Moment hierarchy for a compass-type model on an eight-coordinated tetragonal net, K = (1, 0.5)

Spins 1/2 with Pauli matrices σ = (X, Y, Z) sit on an infinite eight-coordinated tetragonal net. Its 3D cell has two sites (A1, A2), and A2(0,0,1) is A2 shifted by (0,0,1) cells. Each cell's eight bonds form two symmetry classes:
class 1, K₁ = 1: x-bonds A1–A2(0,0,1), A1–A2(0,1,−1); y-bonds A1–A2(−1,0,−1), A1–A2(−1,1,1) (making separate nets)
class 2, K₂ = 0.5: z-bonds A1–A2, A1–A2(−1,0,0), A1–A2(0,1,0), A1–A2(−1,1,0) (making sheets)
H = Σ K σᵞᵢσᵞⱼ counts each bond once. Here γ is the bond's own axis. Bound the ground-state energy per site, e.

Bounds and proved ranges are rounded outwards (lower ends down, upper ends up). Gaps and percentages come from the printed numbers.

Let k₁, k₂ be the means of ⟨σᵞσᵞ⟩ over each class. Then e = 2k₁ + k₂. A symmetry that permutes the bonds' axes permutes X, Y and Z with them, by a rotation that includes time reversal if the permutation is odd. Squares give a first bound. Products are symmetrized, so that anticommuting strings cancel, and a string outside H is bounded by ±1.
Call A1 site 0 and A2(0,0,1), A2(0,1,−1), A2(−1,0,−1), A2(−1,1,1), A2, A2(−1,0,0), A2(0,1,0), A2(−1,1,0) sites 1 to 8, with T₁ = X₀X₁+X₀X₂+Y₀Y₃+Y₀Y₄ and T₂ = Z₀Z₅+Z₀Z₆+Z₀Z₇+Z₀Z₈. For V = 3.5 + T₁ + 0.5 T₂,
  0 ≤ V² = 12.25 + 7T₁ + 3.5 T₂ + T₁² + T₁T₂ + 0.25 T₂².
On average T₁ = 4k₁, T₂ = 4k₂, T₁² ≤ 8, T₁T₂ = 0 and T₂² ≤ 16, so 28k₁ + 14k₂ ≥ −24.25.
Multiplying by 1/14 gives e ≥ −1.7322.

Any state bounds e from above. These repeat a unit along the given cell vectors, perhaps with commuting or disjoint gates on top, so that interval arithmetic can evaluate them on the infinite lattice.
optimized unit | repeated by | e ≤
two unentangled spins | (1,0,0) (0,1,0) (0,0,1) | −1 + 10⁻⁶
two spins with 8 commuting gates exp(−iθSᶻSᶻ), one a bond, in local axes | (1,0,0) (0,1,0) (0,0,1) | −1.1752
one 14-site cluster | (1,0,1) (1,−1,−2) (0,2,−1) | −1.1620
one 14-site cluster joined by three 4-site and one 2-site gate | (1,0,1) (1,−1,−2) (0,2,−1) | −1.2446

The matrix ⟨P†Q⟩ over any list of operators is positive semidefinite in every state. A ground state averaged over symmetries keeps its energy, so entries can be equated under translations and 8 point operations, and many vanish or coincide by spin symmetries and time reversal. Optimizing over the remaining entries, or moments, is a semidefinite program, whose dual certificate is verified in interval arithmetic. The list is centred on A1, with 1 included, and reach is the sum of an operator's sites' distances from the centre, in bonds. For example, with A1, A2(0,0,1), A2(−1,0,−1), A2 as sites 0 to 3, the matrix's real part includes
P \ Q | X₀ | X₁ | iY₀Z₃ | iZ₀Y₂
X₀ | 1 | k₁ | −k₂ | k₁
X₁ | k₁ | 1 | 0 | 0
iY₀Z₃ | −k₂ | 0 | 1 | 0
iZ₀Y₂ | k₁ | 0 | 0 | 1

rung | operators added (how many) | moments | e ≥ | relative gap to −1.2446 | uncertified k₁, k₂ | seconds
1 | X, Y, Z to reach 1 (27); H's own bond strings to reach 1 (8) | 6 | −1.7321 | 39% | −0.58, −0.58 | <0.1
2 | X, Y, Z to reach 2 (129); H's own bond strings to reach 3 (64) | 263 | −1.7321 | 39% | −0.58, −0.58 | 0.1
3 | other Pauli strings on bonds to reach 1 (64) | 263 | −1.4355 | 15% | −0.49, −0.46 | 0.1
4 | products of spins two steps apart to reach 2 (558) | 815 | −1.4213 | 14% | −0.50, −0.43 | 0.5
5 | three-spin products to reach 2 (756) | 815 | −1.4134 | 14% | −0.49, −0.43 | 0.6
6 | X, Y, Z to reach 3 (369); other Pauli strings on bonds to reach 3 (512); three-spin products to reach 3 (2268) | 3233 | −1.3384 | 7.5% | −0.43, −0.47 | 17
Three-spin products live on connected triples.

Starting from rung 5's −1.4134, each group of operators is either dropped or extended by one shell, and the extensions' gains were used to choose rung 6:
operators | e ≥ if dropped | next reach (how many) | moments | e ≥ if extended
X, Y, Z | −1.4134 | 3 (369) | 1686 | −1.3625
H's own bond strings | −1.4201 | 5 (280) | 2239 | −1.3893
other Pauli strings on bonds | −1.4145 | 3 (512) | 1763 | −1.3686
products of spins two steps apart | −1.4330 | not run | – | –
three-spin products | −1.4213 | 3 (2268) | 1763 | −1.3611
Dropping products of spins two steps apart costs most, 0.0196 or 12% of that rung's gap. Of the extensions that were run, that of three-spin products gains most, 0.0523 or 31% of that rung's gap. Adding other Pauli strings on bonds gained 0.2966 at first, but only 0.0011 of that is lost by dropping them now.

Rung 6 raises the −1.7322 worked out above to −1.3384, with a separate certificate that isn't printed. So −1.3384 ≤ e ≤ −1.2446, which is 0.2446 to 0.3384 below the unentangled state's −1. Minimizing and maximizing a mean under rung 5 and e ≤ −1.2446 bounds it too.
symmetry-averaged mean | rung 6, uncertified | best trial state | proved range
k₁ | −0.434 | −0.239 | −0.631 to −0.168
k₂ | −0.470 | −0.767 | −0.909 to 0.016

At other values of K₂, rung 5 and a state with commuting gates, its repeating unit and angles chosen afresh for each row, give these bounds, beside the rung's uncertified means:
K₂ | e ≥ | e ≤ | relative gap | k₁ | k₂
−0.1 | −1.2653 | −1.1233 | 13% | −0.63 | 0.04
0.1 | −1.2653 | −1.1233 | 13% | −0.63 | −0.04
0.3 | −1.3031 | −1.1408 | 14% | −0.60 | −0.16
0.7 | −1.6523 | −1.5704 | 5.2% | −0.31 | −0.73
0.9 | −1.9766 | −1.9349 | 2.2% | −0.21 | −0.87
1.3 | −2.7105 | −2.6948 | 0.58% | −0.12 | −0.95